The order of the 1s 3ℓ levels of Ca¹⁸⁺

Two electrons move in continuous space around a fixed nucleus of charge 20. In atomic units,
H = p₁²/2 + p₂²/2 − 20/r₁ − 20/r₂ + 1/r₁₂.
Without the repulsion, the second ³S, the third ¹S, the second ³P°, the second ¹P°, the lowest ³D and the lowest ¹D levels coincide, in the shell 1s 3ℓ. The superscripts 1 and 3 mean symmetry and antisymmetry in the positions of 1 and 2. The mark ° means odd parity. In all these sectors the continuum starts at E∞ = −200, the 1s energy of Ca¹⁹⁺. Prove in which order the levels lie, by enclosing their binding energies B = E∞ − E.

Bounds and intervals are rounded outwards (lower ends down, upper ends up). So are the percentages, which come from the printed intervals.

First-order perturbation theory, which proves no order, starts from B = 22.222 and raises the energies by these amounts:
level | direct repulsion | exchange | B
³S | 1.990 | −0.115 | 20.347
¹S | 1.990 | 0.115 | 20.117
³P° | 2.177 | −0.091 | 20.136
¹P° | 2.177 | 0.091 | 19.954
³D | 2.220 | −0.005 | 20.007
¹D | 2.220 | 0.005 | 19.997
It suggests the energy order ³S < ³P° < ¹S < ³D < ¹D < ¹P°.

A proof needs an upper bound on one level to fall below a lower bound on another. Bazley's projection replaces 1/r₁₂ by the inverse of the matrix of r₁₂ on j hydrogenic states, which by Cauchy–Schwarz lowers every level. It bounds B for each level and for the next one of its sector:
level | j | B ≤ | next level's B ≤ | exponents of r₁, r₂ in its trial function
³S | 10 | 20.57 | 11.53 | (20, 6.3) (23, 23)
¹S | 13 | 20.53 | 11.52 | (20, 8.2) (30, 30)
³P° | 11 | 20.41 | 11.47 | (20, 8.2) (23, 23)
¹P° | 11 | 20.37 | 11.46 | (20, 8.2) (23, 23)
³D | 9 | 20.20 | 11.39 | (20, 8.2) (20, 20)
¹D | 9 | 20.20 | 11.39 | (20, 8.2) (15, 15)

With ρ the bound on the next level, Temple's inequality E ≥ ⟨H⟩ − σ²/(ρ − ⟨H⟩) turns a function of small variance σ² into a lower bound, and Lehmann's method picks the best one. Rayleigh–Ritz gives the upper bound. The functions are those exponentials times angular factors and polynomials of degree up to Ω in r₁, r₂, r₁₂. Some exponents were tuned beforehand with dozens of terms, which the times leave out. Brackets give the best interval for B so far, Bazley's bound included. A level is refined, up to Ω = 11 or 380 terms, only while its interval overlaps another's, and otherwise keeps its last one.
Ω = 2 (up to 12 terms, 0.1 s): ³S [20.374, 20.396], ¹S [17.19, 20.53], ³P° [19.99, 20.41], ¹P° [19.82, 20.35], ³D [20.0559, 20.0658], ¹D [20.047, 20.067]. In energy, this puts ³S below ¹P°, ³D and ¹D.
Ω = 3 (up to 29 terms, 0.3 s): ³S [20.3802, 20.3814], ¹S [20.00, 20.44], ³P° [20.171, 20.185], ¹P° [20.008, 20.038], ³D [20.06124, 20.06173], ¹D [20.0538, 20.0556]. In energy, this puts ³S below ³P°; ³P° below ¹P°, ³D and ¹D; ³D below ¹P° and ¹D; ¹D below ¹P°.
Ω = 4 (up to 59 terms, 0.7 s): ³S [20.38025, 20.38045], ¹S [20.159, 20.180], ³P° [20.17821, 20.17888], ¹P° [20.0156, 20.0174], ³D [20.061360, 20.061410], ¹D [20.05401, 20.05423]. In energy, this puts ³S below ¹S; ¹S below ¹P°, ³D and ¹D.
Ω = 5 (up to 96 terms, 0.6 s): ¹S [20.1660, 20.1672], ³P° [20.178373, 20.178427]. In energy, this puts ³P° below ¹S.

So the energies obey ³S < ³P° < ¹S < ³D < ¹D < ¹P°. Between neighbours whose order is proved, B falls by 0.99 to 1.00% from ³S to ³P°, 0.055 to 0.062% from ³P° to ¹S, 0.51 to 0.53% from ¹S to ³D, 0.035 to 0.037% from ³D to ¹D and 0.18 to 0.20% from ¹D to ¹P°. First order has every proved pair right. Upper bounds on the energies alone would have put, for example, ¹D below ¹S at Ω = 3.